The saturation field of a spin-½ Heisenberg strip with two sites, two triangles and one square per cell

Each cell n ∈ ℤ has spins aₙ and bₙ of length ½ (ħ = 1), and

H = H₀ − h Sᶻ_total, with H₀ = Σₙ [aₙ·bₙ + 2 aₙ·bₙ₊₁ + aₙ·aₙ₊₂ + bₙ·bₙ₊₂ + bₙ·aₙ₊₂].

Bracket h_sat, the least h at which the polarized state is a ground state.

Upper bounds are rounded up.

The polarized state has ⟨H₀⟩ = 4 × 1/4 + 2 × 1/4 = 1.5 per cell. A magnon (one spin lowered by a step) of momentum k costs an eigenvalue of h + T, where the Hermitian matrix T has

T_aa = −3 + cos 2k, T_bb = −3 + cos 2k, T_ab = 0.5 + e^(ik) + 0.5 e^(−2ik).

With u = cos k, det(h + T) = h² + 4u²h − 8h + 4u⁴ − 4u³ − 17u² + 2u + 15. This is h(h − 4) at k = 0 and (h − 2)² at k = π. Over all k, the largest root in h occurs at k ≈ 0.565π. Below it a magnon lowers the energy, so h_sat ≥ h₁ ≈ 5.106599.

For each spin let ν = ½ − Sᶻ and β = S⁺. Then, summing the quadratic form over sites, H = const + β†(h + T)β + V, with

V = Σₙ [ν(aₙ)ν(bₙ) + 2 ν(aₙ)ν(bₙ₊₁) + ν(aₙ)ν(aₙ₊₂) + ν(bₙ)ν(bₙ₊₂) + ν(bₙ)ν(aₙ₊₂)].

Every part is nonnegative at h₁, so h_sat = h₁ exactly.

For comparison, H is the sum of the translates of

K = (1/3) (a₁·b₁ + a₂·b₂ + a₃·b₃) + a₁·b₂ + a₂·b₃ + a₁·a₃ + b₁·b₃ + b₁·a₃ − h[(1/3) (aᶻ₁ + aᶻ₂ + aᶻ₃ + bᶻ₁ + bᶻ₂ + bᶻ₃)],

whose polarized state lies below all its states with 1, 2, 3 and 4 magnons beyond h ≈ 5.6794, 5.139, 3.939 and 2.570 respectively (no larger number needs more than the highest of these), so h_sat ≤ 5.680. Adding to K the best terms that cancel between translates gives 5.10660.

With coupling g on aₙ·bₙ + aₙ·aₙ₊₂ + bₙ·bₙ₊₂ + bₙ·aₙ₊₂, the cluster a₁…b₄ confirms each h₁ as h_sat to 0.00001:

g | h₁ | reached at
−1 | 2 | k = π
0.25 | 2.7762 | k ≈ 0.563π
0.5 | 3.5527 | k ≈ 0.563π
1.5 | 6.6615 | k ≈ 0.566π
2 | 8.2173 | k ≈ 0.567π
3 | 11.3310 | k ≈ 0.568π